Building a superpotential for a sum of two powers in two dimensions, one function at a time

In the continuum in two dimensions, H = −∇² + V(r) (ħ = 1, mass ½), with V(r) = r^(3/2) − 15/√r. Bound the lowest level E with m = 0 and with |m| = 1 by factorizing H. Errors are relative to the kinetic energy.

Bounds are rounded outwards (lower ones down, upper ones up). Errors come from the printed numbers, unless stated otherwise.

For m = 0 and any φ(r), let A = d/dr − 1/(2r) + φ. On reduced radial functions H = A†A + L, where L = V + φ′ + φ/r − φ², so E ≥ inf L (Barta), as A†A ≥ 0. If the solution of Au = 0 has a finite norm and energy, it gives the upper bound ⟨L⟩. Maximizing inf L is a convex problem. Of 34 candidate terms, each step adds the one that does best and can be rounded and proved in interval arithmetic, with near ties going to the shorter formula. A few of the others, picked by rank, are compared with it, using unrounded and uncertified optima. The tables give each step's bounds, L at a few radii, and the time to round and prove the lower bound. Errors are measured from the middle of the node count's interval.

1. Alone, a constant leaves an error of 49%. Using √(1 + r) instead would make it 1.1 times as large, and using 1/(1 + r) instead would make it 1.6 times as large. With φ = 3, L = 3/r − 15/√r − 9 + r^(3/2) ≥ −27.69, tightest at r ≈ 0.16. Here u = √r exp(−3r).
2. Adding 1/(0.2 + r) removes 90% of the error. That gain would be 92% as large with e^(−5r), 51% with √r and under 1% with 1/√r. With φ = 4.05 − 0.534/(0.2 + r), L = 4.05/r − 15/√r − 16.4025 + r^(3/2) − 0.534/(r(0.2 + r)) + 4.3254/(0.2 + r) + 0.248844/(0.2 + r)² ≥ −24.07, tightest at r ≈ 0.065 and 0.38. Here u = √r (0.2 + r)^(0.534) exp(−4.05r).
3. Adding e^(−5r) removes 45% of the error. That gain would be 79% as large with r/(0.25 + r²), 14% with 1/r^(1/4) and 2.2% with 1/√r. With φ = 4.56 − 0.953/(0.2 + r) + 1.4e^(−5r), L = 4.56/r − 15/√r − 20.7936 + r^(3/2) − 0.953/(r(0.2 + r)) + 8.69136/(0.2 + r) + 0.044791/(0.2 + r)² + 1.4e^(−5r)/r − 19.768e^(−5r) + 2.6684e^(−5r)/(0.2 + r) − 1.96e^(−10r) ≥ −23.89, tightest at r ≈ 0.049, 0.27 and 0.85.

A validated node count gives −23.67276 < E < −23.67275, with a kinetic energy near 8.17.
step | lower | error | upper | error | L(0.02) | L(0.12) | L(0.28) | L(0.53) | L(1) | time
1 | −27.69 | 49% | −23.33 | 4.2% | 34.94 | −27.26 | −26.48 | −23.56 | −20.00 | 10 ms
2 | −24.07 | 4.9% | −23.662 | 0.13% | −16.53 | −23.87 | −24.02 | −23.97 | −23.02 | 40 ms
3 | −23.89 | 2.7% | −23.6677 | 0.062% | −20.19 | −23.73 | −23.89 | −23.84 | −23.86 | 70 ms

Refitting without one term multiplies the final unrounded error by 11 (a constant), 3.1 (1/(0.2 + r)) and 1.8 (e^(−5r)). At step 3 the dual optimum (uncertified), the lowest-energy distribution that these terms can't rule out, puts probabilities 0.145, 0.694 and 0.161 at r ≈ 0.0494, 0.267 and 0.843. Its ⟨r⟩ ≈ 0.328 and ⟨V⟩ ≈ −32.3 compare with the true 0.322 and −31.8.

For |m| = 1, L = V + φ′ + 3φ/r − φ².

1. Alone, √(1 + r) leaves an error of 6.4%. Using a constant instead would make it 3.1 times as large, and using 1/(2 + r) instead would make it 5.8 times as large. With φ = 1.7√(1 + r), L = −15/√r − 2.89 − 2.89r + r^(3/2) + 5.1√(1 + r)/r + 0.85/√(1 + r) ≥ −12.11, tightest at r ≈ 0.65. Here u = r^(3/2) exp(−17(1 + r)^(3/2)/15).
2. Adding r/√(1 + r²) removes 78% of the error. That gain would be 99% as large with e^(−2r). With φ = 1.32√(1 + r) + 0.77r/√(1 + r²), L = −15/√r − 1.7424 − 1.7424r + r^(3/2) + 3.96√(1 + r)/r − 2.0328r√(1 + r)/√(1 + r²) + 0.66/√(1 + r) + 3.08/√(1 + r²) − 0.5929r²/(1 + r²) − 0.77r²/(1 + r²)^(3/2) ≥ −11.86, tightest at r ≈ 0.45 and 1.3. Here u = r^(3/2) exp(−0.88(1 + r)^(3/2) − 0.77√(1 + r²)).
3. Adding e^(−5r) removes 67% of the error. That gain would be 81% as large with r e^(−4r²). With φ = 1.38√(1 + r) + 0.62r/√(1 + r²) − 0.52e^(−5r), φ′ = 0.69/√(1 + r) + 0.62/(1 + r²)^(3/2) + 2.6e^(−5r) and L ≥ −11.812, tightest at r ≈ 0.30 and 0.95.

A validated node count gives −11.788118 < E < −11.788117, with a kinetic energy near 5.04.
step | lower | error | upper | error | L(0.2) | L(0.47) | L(0.8) | L(1.2) | L(2) | time
1 | −12.11 | 6.4% | −11.768 | 0.40% | −8.21 | −11.95 | −12.07 | −11.86 | −11.54 | 20 ms
2 | −11.86 | 1.4% | −11.7858 | 0.046% | −10.719 | −11.853 | −11.823 | −11.857 | −11.716 | 50 ms
3 | −11.812 | 0.47% | −11.78785 | 0.0053% | −11.730 | −11.796 | −11.808 | −11.799 | −11.579 | 0.1 s

At step 3 the dual optimum (uncertified), the lowest-energy distribution that these terms can't rule out, puts probabilities 0.173 and 0.827 at r ≈ 0.309 and 0.928. Its ⟨r⟩ ≈ 0.821 and ⟨V⟩ ≈ −16.8 compare with the true 0.847 and −16.8.

These factorizations alone put the excitation energy between 11.85 and 12.11.